Stretching zero-point energy of 3,3-dimethyldioxirane

Consider the 6 bonds to hydrogen of 3,3-dimethyldioxirane (SMILES CC1(C)OO1), leaving out all other motion: 1, 2, 3 and 4 are C–H (1.102 Å, a = 1.93 Å⁻¹); 5 and 6 are C–H (1.098 Å, a = 1.92 Å⁻¹). With Δrᵢ a bond's extension and aᵢ its Morse parameter, let xᵢ = aᵢΔrᵢ ∈ ℝ, pᵢ = −i∂/∂xᵢ and yᵢ = 1 − exp(−xᵢ). Wilson's kinetic matrix and B3LYP/def2-SVP force constants, rounded and without couplings under 0.4%, give symmetric matrices g and f. In cm⁻¹, H = p·gp + y·fy, with

p·gp = 67.5(p₁² + p₂² + p₃² + p₄²) + 66.8(p₅² + p₆²) − 3.2(p₁p₂ + p₃p₄) − 3.4(p₁p₅ + p₂p₅ + p₃p₆ + p₄p₆),
y·fy = 35800(y₁² + y₂² + y₃² + y₄²) + 37100(y₅² + y₆²) + 300(y₁y₂ + y₃y₄).

Bound its lowest eigenvalue E. All claims are about this model, not about experiment.

Bounds, including any figure marked "at least", are rounded outwards (lower ones down, upper ones up); within lower bounds, ε and d·η/2 are rounded up, and the bonds' energies down. The percentages below come from the printed numbers.

Uncoupled, each bond would be a Morse oscillator with energy √(gᵢᵢfᵢᵢ) − gᵢᵢ/4, in all 4·1537.635 + 2·1557.555 = 9265.650. Since |2gᵢⱼpᵢpⱼ| ≤ ε(gᵢᵢpᵢ² + gⱼⱼpⱼ²) for ε = |gᵢⱼ|/√(gᵢᵢgⱼⱼ), and likewise for f, paying for the cross terms leaves the shares (0.95, 0.95, 0.95, 0.95, 0.948, 0.948) of the gᵢᵢ and (0.995, 0.995, 0.995, 0.995, 1, 1) of the fᵢᵢ. So E ≥ 4·1495.32 + 2·1516.94 = 9015.16, and with one quantum in bond 1 the next level is at least 11909.62.

Completing a square with any vector field F(x) gives p·gp ≥ div F − F·g⁻¹F. Take F = N(y − η) for a matrix N with diagonal d, so that div F = Σdᵢ(1 − yᵢ), and put η = f⁻¹d/2. What remains is a quadratic form, and

E ≥ tr N − d·η/2 whenever f − Nᵀg⁻¹N ⪰ 0.

For N = diag(1518.9, 1518.9, 1518.9, 1518.9, 1534.1, 1534.1) that matrix has the pivots 1580, 1280, 1580, 1280, 9.04, 9.04, and E ≥ 9143.8 − 95.90. The choice N = √(gf) makes the matrix vanish. Its trace is half the sum of the harmonic frequencies 3046.5, 3046.5, 3139.1, 3139.1, 3179.4, 3179.4, which before their rounding is at least 9364.921. It has d = (1554.23, 1554.23, 1554.23, 1554.23, 1574.00, 1574.00) and η = (0.0216, 0.0216, 0.0216, 0.0216, 0.0212, 0.0212), whose unrounded values give d·η/2 ≤ 100.584.

From above, take the product of exp(−bᵢ(1 − mᵢ)xᵢ + bᵢyᵢ), with b = (23.03, 23.03, 23.03, 23.03, 23.57, 23.57) and means ⟨y⟩ = m = (0.0216, 0.0216, 0.0216, 0.0216, 0.0212, 0.0212). Its energy is 4582.99 (kinetic) + 4582.50 (variances) + 100.44 (m·fm). Ritz's method multiplies it by polynomials in y. Each distance below is to the best opposite bound, 9264.350290 or 9264.350292, relative to the anharmonic correction 100.584.

method | bound | distance | time
N diagonal | ≥ 9047.90 | 215% | 40 ms
N on bonds that meet (18 entries) | ≥ 9264.337 | 0.013% | 30 ms
N full (36 entries) | ≥ 9264.337 | 0.013% | 10 ms
degree 0 (1 function) | ≤ 9266.0 | 1.6% | 40 ms
degree 2 (28 functions) | ≤ 9264.374 | 0.024% | 40 ms
degree 4 (210 functions) | ≤ 9264.350331 | 4.1×10⁻⁵% | 70 ms
degree 6 (924 functions) | ≤ 9264.350292 | 2.0×10⁻⁶% | 70 ms

Temple's inequality, with the variance 0.002386 at degree 6 and the next level's bound 11909.62, gives E ≥ 9264.350290. That beats the full N. So 9264.350290 ≤ E ≤ 9264.350292 for 3,3-dimethyldioxirane, and the uncoupled value is too high by at least 1.2.

Forcing some entries of N to zero, and maximizing its trace again, shows what the 5 kinds of pair with the largest |NᵢⱼNⱼᵢ| are worth; the loss is the fall in the lower bound. Couplings are relative to the geometric mean of the diagonal, and the correlation of the y's is the Ritz state's.

pairs | bonds | in g | in f | correlation | loss
(1,5) (2,5) (3,6) (4,6) | C–H, C–H | −0.025 | 0 | −0.013 | 110
(1,2) (3,4) | C–H, C–H | −0.024 | 0.004 | −0.014 | 60
(1,3) (2,4) | C–H, C–H | 0 | 0 | −1×10⁻¹¹ | <0.3
(1,4) (2,3) | C–H, C–H | 0 | 0 | −1×10⁻¹¹ | <0.3
(1,6) (2,6) (3,5) (4,5) | C–H, C–H | 0 | 0 | 0.000 | <0.3

For other masses, recalculate the full N, and the Ritz value at degree 6 with b and m adapted to the new g. A deuteron on bond 1 makes g₁₁ = 36.37 and 8858.364 ≤ E ≤ 8858.378. A deuteron on bond 5 makes g₅₅ = 35.99 and 8853.016 ≤ E ≤ 8853.030. In this model deuterium therefore prefers bond 5 (C–H), by at least 5.3 cm⁻¹.

Gaps and ratios use the printed bounds unless stated. Intermediate decimals and uncertified values are each rounded from full precision. The final lower bound is from Temple's inequality.